A one-dimensional cluster A₂B₂C with contact forces

The real line holds two bosons A of mass 2, two bosons B of mass 9 and one particle C of mass 2. H = Σpᵢ²/2mᵢ + Σgᵢⱼδ(xᵢ − xⱼ) over ten pairs (ħ = 1), where g(AA) = 2, g(AB) = −1, g(AC) = −2, g(BB) = 0 and g(BC) = −2. Is A₂B₂C stable, and where is the bottom E of its spectrum?

Decimal bounds, including those on the margin of stability, are rounded outwards (lower ones down, upper ones up). Percentages come from the printed bounds.

A pair of reduced mass μ has the cusp exp(−κ|x|), with κ = −μg: κ(AA) = −2 × 1 = −2, κ(AB) = 1 × 18/11 = 18/11, κ(AC) = 2 × 1 = 2, κ(BB) = 0 × 9/2 = 0 and κ(BC) = 2 × 18/11 = 36/11. So AB is bound at −½ × 18/11 × 1 = −9/11, AC is bound at −½ × 2 × 2 = −2 and BC is bound at −½ × 36/11 × 2 = −36/11.

Hall–Post: the internal kinetic energy is the sum of the pairs' relative ones with weights (mᵢ + mⱼ)/24, and each weight divides that pair's energy. Dropping the AA repulsion leaves E ≥ −4 × (9/11)/(11/24) − 2 × 2/(1/6) − 2 × (36/11)/(11/24) = −5496/121 ≥ −45.4215.

Barta: E is at least the least Hψ/ψ of any positive ψ. The product ψ of the ten cusps cancels every δ, and decays in each gap at the rate a = Σκ of the pairs spanning it. With vᵢ = −∂ᵢ ln ψ/mᵢ, the 16 orderings up to reflection have
ordering | a | v | Hψ/ψ = −Σ½mv² | probability
AABBC | 36/11, 116/11, 116/11, 116/11 | −18/11, −40/11, 0, 0, 58/11 | −5288/121 | 0.0309
AABCB | 36/11, 116/11, 116/11, 72/11 | −18/11, −40/11, 0, 2, 8/11 | −2696/121 | 0.0497
AACBB | 36/11, 116/11, 144/11, 72/11 | −18/11, −40/11, −14/11, 8/11, 8/11 | −2696/121 | 0.0400
ABABC | 36/11, 72/11, 116/11, 116/11 | −18/11, −4/11, −2, 0, 58/11 | −4244/121 | 0.0497
ABACB | 36/11, 72/11, 116/11, 72/11 | −18/11, −4/11, −2, 2, 8/11 | −1652/121 | 0.0801
ABBAC | 36/11, 72/11, 108/11, 116/11 | −18/11, −4/11, −4/11, −4/11, 58/11 | −3848/121 | 0.0534
ABBCA | 36/11, 72/11, 108/11, 36/11 | −18/11, −4/11, −4/11, 36/11, 18/11 | −2088/121 | 0.1720
ABCAB | 36/11, 72/11, 72/11, 72/11 | −18/11, −4/11, 0, 0, 8/11 | −684/121 | 0.1290
ABCBA | 36/11, 72/11, 72/11, 36/11 | −18/11, −4/11, 0, 4/11, 18/11 | −72/11 | 0.1290
ACABB | 36/11, 108/11, 144/11, 72/11 | −18/11, −36/11, −18/11, 8/11, 8/11 | −2520/121 | 0.0430
ACBAB | 36/11, 108/11, 72/11, 72/11 | −18/11, −36/11, 4/11, 0, 8/11 | −180/11 | 0.0860
BAABC | 72/11, 72/11, 116/11, 116/11 | −8/11, 0, −2, 0, 58/11 | −376/11 | 0.0249
BAACB | 72/11, 72/11, 116/11, 72/11 | −8/11, 0, −2, 2, 8/11 | −1544/121 | 0.0400
BABAC | 72/11, 72/11, 108/11, 116/11 | −8/11, 0, −4/11, −4/11, 58/11 | −340/11 | 0.0267
BACAB | 72/11, 72/11, 72/11, 72/11 | −8/11, 0, 0, 0, 8/11 | −576/121 | 0.0323
BBAAC | 72/11, 144/11, 108/11, 116/11 | −8/11, −8/11, 18/11, −4/11, 58/11 | −4280/121 | 0.0133
The least value, in AABBC, proves E ≥ −5288/121 ≥ −43.7025. The probabilities go as 1/Πa, halved for ABCBA and BACAB with no separate mirror image, and averaging with their unrounded values gives E ≤ −17.5383.

The v need not be a gradient. Squaring ∂ᵢ + mᵢvᵢ proves E ≥ −max Σ½mv² whenever the separation speeds of two neighbours, before and after their exchange, add up to at least −2g: −4 for AA, 2 for AB, 4 for AC, 0 for BB and 4 for BC. The optimum rounds to this, with v reversed and negated in mirror images.
ordering | v | Σ½mv²
AABBC | −0.64, −2.64, −0.04, −0.04, 3.68 | 20.936
AABCB | −1.24, −3.24, −0.48, 0.97, 1.25 | 21.04415
AACBB | −1.34, −3.34, −1.83, 0.72, 0.72 | 20.9657
ABABC | −1.49, −0.57, −1.17, 0.28, 3.94 | 20.92745
ABACB | −1.97, −0.9, −1.66, 1.11, 1.45 | 20.97485
ABBAC | −1.62, −0.31, −0.31, 0.24, 4.18 | 21.0193
ABBCA | −2.09, −0.38, −0.38, 2.74, 2.8 | 21.0153
ABCAB | −2.46, −1.06, −0.1, 1.13, 1.38 | 20.9645
ABCBA | −2.63, −0.88, 0, 0.88, 2.63 | 20.8034
ACABB | −2.49, −3.15, −0.66, 0.7, 0.7 | 20.9682
ACBAB | −2.65, −2.96, 0.08, 0.72, 1.01 | 20.92175
BAABC | −0.83, 0.25, −1.75, 0.31, 3.79 | 21.0216
BAACB | −1.13, −0.2, −2.2, 0.93, 1.45 | 20.9522
BABAC | −0.84, −0.15, −0.04, −0.1, 4.21 | 20.939
BACAB | −1.47, −0.87, 0, 0.87, 1.47 | 20.9619
BBAAC | −0.53, −0.53, 1.36, −0.64, 4.02 | 20.9477
In ABBCA, for instance, AB has 1.71 + 0.29 = 2 with BABCA, BB has 2 × 0 = 0, BC has 3.12 + 0.88 = 4 with ABCBA and CA has 0.06 + 3.94 = 4 with ABBAC. Hence E ≥ −21.04415.

For an upper bound, let the rate in a gap depend freely on the two groups that it separates: a = 4.1 for A–AB₂C, 8.9 for B–A₂BC, 8.7 for C–A₂B₂, 10.1 for A₂–B₂C, 9.4 for AB–ABC, 10 for AC–AB₂, 13 for B₂–A₂C and 11.8 for BC–A₂B.
ordering | probability, rounded to sum to 1 | v | Σ½mv² | contacts Σga
AABBC | 0.0620 | −2.05, −3, −17/90, 31/90, 4.35 | 32.82 | 8.2 − 10.1 − 17.4 = −19.3
AABCB | 0.0606 | −2.05, −3, −17/90, 1.45, 89/90 | 19.87 | 8.2 − 10.1 − 23.6 − 17.8 = −43.3
AACBB | 0.0550 | −2.05, −3, −1.45, 41/90, 89/90 | 20.64 | 8.2 − 20.2 − 26 = −38
ABABC | 0.0667 | −2.05, −53/90, −1.2, 31/90, 4.35 | 26.66 | −4.1 − 9.4 − 11.8 − 17.4 = −42.7
ABACB | 0.0652 | −2.05, −53/90, −1.2, 1.45, 89/90 | 13.71 | −4.1 − 9.4 − 23.6 − 17.8 = −54.9
ABBAC | 0.0786 | −2.05, −53/90, −1/15, 0.65, 4.35 | 25.13 | −4.1 − 10 − 17.4 = −31.5
ABBCA | 0.1669 | −2.05, −53/90, −1/15, 2.95, 2.05 | 18.69 | −4.1 − 20 − 8.2 = −32.3
ABCAB | 0.0818 | −2.05, −53/90, 0, 0.25, 89/90 | 10.23 | −4.1 − 18.8 − 18.8 − 8.9 = −50.6
ABCBA | 0.0888 | −2.05, −53/90, 0, 53/90, 2.05 | 11.53 | −4.1 − 18.8 − 18.8 − 4.1 = −45.8
ACABB | 0.0556 | −2.05, −2.95, −1.5, 41/90, 89/90 | 20.49 | −8.2 − 20 − 13 = −41.2
ACBAB | 0.0769 | −2.05, −2.95, 1/15, 0.25, 89/90 | 17.39 | −8.2 − 20 − 9.4 − 8.9 = −46.5
BAABC | 0.0307 | −89/90, −0.25, −1.2, 31/90, 4.35 | 25.36 | −8.9 + 18.8 − 11.8 − 17.4 = −19.3
BAACB | 0.0300 | −89/90, −0.25, −1.2, 1.45, 89/90 | 12.41 | −8.9 + 18.8 − 23.6 − 17.8 = −31.5
BABAC | 0.0362 | −89/90, −0.25, −1/15, 0.65, 4.35 | 23.83 | −8.9 − 9.4 − 10 − 17.4 = −45.7
BACAB | 0.0188 | −89/90, −0.25, 0, 0.25, 89/90 | 8.926 | −8.9 − 18.8 − 18.8 − 8.9 = −55.4
BBAAC | 0.0262 | −89/90, −41/90, 1.5, 0.65, 4.35 | 26.93 | −13 + 20 − 17.4 = −10.4
The unrounded entries give E ≤ −19.4184, and sums of 3, 8 and 24 such functions, with identical particles told apart and then symmetrized, give −19.5739, −19.8256 and −19.9077 (3.7 s).

Against E ≤ −19.9077, relative gaps are 128% for Hall–Post, 120% for Barta and 5.3% for the unrounded v, whose bound is −20.9646 (50 ms). Dropping the AA repulsion lowers that to −24.476. Uncertified, the optimum's multipliers (and the trial state) give probability 0.148 (0.154) to ABBCA, 0.099 (0.086) to ABBAC and 0.062 (0.078) to ABCBA, the trial state's three likeliest orderings, while ⟨δ⟩ is 1.16 (1.46) for AA, 2.93 (3.02) for AB, 3.17 (2.99) for AC, 3.41 (3.99) for BB and 4.96 (4.64) for BC.

The same bound on the fragments gives thresholds of at least −16.1396 for A + AB₂C, at least −10.7564 for B + A₂BC, at least −8.8261 for AB + ABC, at least −8.3120 for A₂ + B₂C, at least −4.4902 for BC + A₂B, at least −4.0780 for AC + AB₂, at least −3.5556 for B₂ + A₂C and at least −3.0590 for C + A₂B₂. So A₂B₂C is stable, by at least 3.7681, or about 19% of |E|.